The Hartree–Fock weight in HSiO, from energy moments

HSiO lies in the yz plane, with z pointing from Si to O and H on the +y side. It has Si–H = 1.54 Å, Si–O = 1.55 Å and ∠HSiO = 118°. Ĥ is the Coulomb Hamiltonian of 9 electrons (14 more are frozen) in 8 orbitals: 7a′² 8a′² 9a′² 2a″² 10a′¹ of Hartree–Fock (ROHF) in cc-pVDZ, and the 3 virtual combinations closest to the STO-3G space. Its rounded integrals define a finite-basis problem, not the continuum one. Energies are in mEh, with totals counted from E(ROHF) = −364.309 Eh. The spin-averaged Fock levels are 7a′ −652 (47% on Si), 8a′ −517 (61% on O), 9a′ −465 (83% on O), 2a″ −449 (80% on O), 10a′ −188 (72% on Si), 3a″ 172 (80% on Si), 11a′ 424 (59% on Si) and 12a′ 545 (70% on Si). Percentages are uncertified weights of orbitals on atoms and, below, of vectors in excitations i → a of the ROHF determinant (only the largest are listed).

ψ is the lowest of 1204 ²A′ states (in Cs), with energy E₀. Bound w = |⟨Φ|ψ⟩|², for the ROHF determinant Φ, from its Lanczos coefficients a_k (diagonal) and b_k, which encode its energy moments, and a sharp floor under the second level. Bounds are rounded outwards. Widths are taken from the printed bounds; other table entries, intermediate steps and diagnostics use unrounded values.

As exceptions, (V/D)², the share of the variance and the share of the slack come from the printed numbers.

The second ²A′ level (84% 9a′ → 10a′), rounded down, is β = 60. A verified Cholesky factorization of Ĥ − β plus a rank-one term proves that only ψ lies below it (this step needs the whole matrix, and is not timed below). So w is Φ's whole weight below 60. These are the heaviest excitations in ψ, each with the norm V and mean energy D of its part of ĤΦ, and the first-order weight (V/D)² (all uncertified):
excitation | coupling V | energy D | (V/D)² | weight in ψ
2a″² → 3a″² | 100 | 872 | 0.013 | 0.011
9a′ → 10a′ | 0 | – | 0 | 0.0072
2a″ → 3a″ | 10 | 261 | 0.0015 | 0.0063
9a′ 2a″ → 10a′ 3a″ | 59 | 828 | 0.0051 | 0.0061
8a′ 2a″ → 3a″ 12a′ | 116 | 1262 | 0.0084 | 0.0060

Their V² make up 31% of the variance, b₁² = 294.81². With a₁ = 0, Cantelli's inequality gives w ≥ 60²/(60² + 294.81²) ≈ 0.039. Next, a₂ = 1465.94, so the Ritz values are 732.97 ∓ √(732.97² + 294.81²) = −57.07 and 1523.01. As E₀ is below the first, averaging (Ĥ − 1523.01)² in Φ gives w ≤ (294.81² + 1523.01²)/1580.08² ≈ 0.964 (Gauss). For the other side, the pivots of the Lanczos matrix minus β start from d₁ = −60, with d₂ = 1465.94 − 60 + 294.81²/60 = 2854.5. Closing the chain with a* = β + b₂²/d₂ = 60 + 824.40²/2854.5 = 298.1 makes β an eigenvalue, with the levels −224, 60 and 1928 (Gauss–Radau) and the lowest eigenvector (1, −0.7597, 1.1997). No spectrum with these moments has less weight below β (Chebyshev–Markov–Stieltjes), so w ≥ 1/(1 + 0.7597² + 1.1997²) ≈ 0.331.

Repeating this for 10 steps (11 ms to find a_k and b_k), the lowest levels also enclose E₀ (Lehmann, Ritz). The last column uses the uncertified w = 0.91770:
k | a_k | b_k | d_k | a* | E₀ ≥ | E₀ ≤ | w ≥ | w ≤ | width/(1 − w)
1 | 0 | 295 | −60 | −1389 | −1448.6 | 0 | 0.039 | 1 | 12
2 | 1466 | 824 | 2855 | 298 | −224.0 | −57.0 | 0.331 | 0.964 | 7.7
3 | 3008 | 1565 | 2710 | 964 | −112.4 | −66.2 | 0.634 | 0.949 | 3.8
4 | 3676 | 2029 | 2712 | 1578 | −88.0 | −69.2 | 0.779 | 0.941 | 2.0
5 | 4043 | 2006 | 2466 | 1692 | −79.8 | −70.8 | 0.845 | 0.936 | 1.1
6 | 3799 | 1609 | 2107 | 1289 | −76.1 | −71.9 | 0.882 | 0.931 | 0.60
7 | 3184 | 2050 | 1895 | 2277 | −74.9 | −72.4 | 0.895 | 0.927 | 0.39
8 | 5029 | 2143 | 2752 | 1729 | −74.1 | −72.7 | 0.904 | 0.925 | 0.26
9 | 3862 | 1848 | 2133 | 1660 | −73.67 | −72.95 | 0.910 | 0.923 | 0.16
10 | 3886 | 1982 | 2226 | 1825 | −73.45 | −73.05 | 0.9140 | 0.9211 | 0.086

At k = 3, 90% of the slack is in the lower bound, whose spectrum puts 0.33 at 60. The true second level has 0.0074, and the heaviest excited levels have 0.0074 at 61 (84% 9a′ → 10a′), 0.0033 at 184 (76% 2a″ → 3a″) and 0.012 at 274 (63% 2a″ → 3a″), uncertified. Lowering β to −7 or −47 would leave w ≥ 0.289 or 0.029. Knowing E₀ = −73.25 would give Eckart's w ≥ 60/133.25 ≈ 0.450, and Gordon's w ≤ 1/(1 + (73.25/294.81)²) ≈ 0.942, and then [0.829, 0.932] at k = 2, [0.885, 0.927] at k = 3 and [0.901, 0.924] at k = 4.

Varying Si–O, with new orbitals each time:
Si–O | b₁ | a₂ | b₂ | β | w ≥ (Cantelli) | w at k = 2 | w later | heaviest excitation
1.30 Å | 263 | 1545 | 759 | 143 | 0.228 | [0.665, 0.974] | [0.9473, 0.9502] at k = 9 | 0.79% 2a″² → 3a″²
1.55 Å | 295 | 1466 | 824 | 60 | 0.039 | [0.331, 0.964] | [0.9158, 0.9204] at k = 11 | 1.1% 2a″² → 3a″²
2.50 Å | 199 | 986 | 462 | −57 | none | [0, 0.964] | [0, 0.759] at k = 20 | 88% 9a′ → 10a′

So w falls at each step from 1.30 Å to 2.50 Å.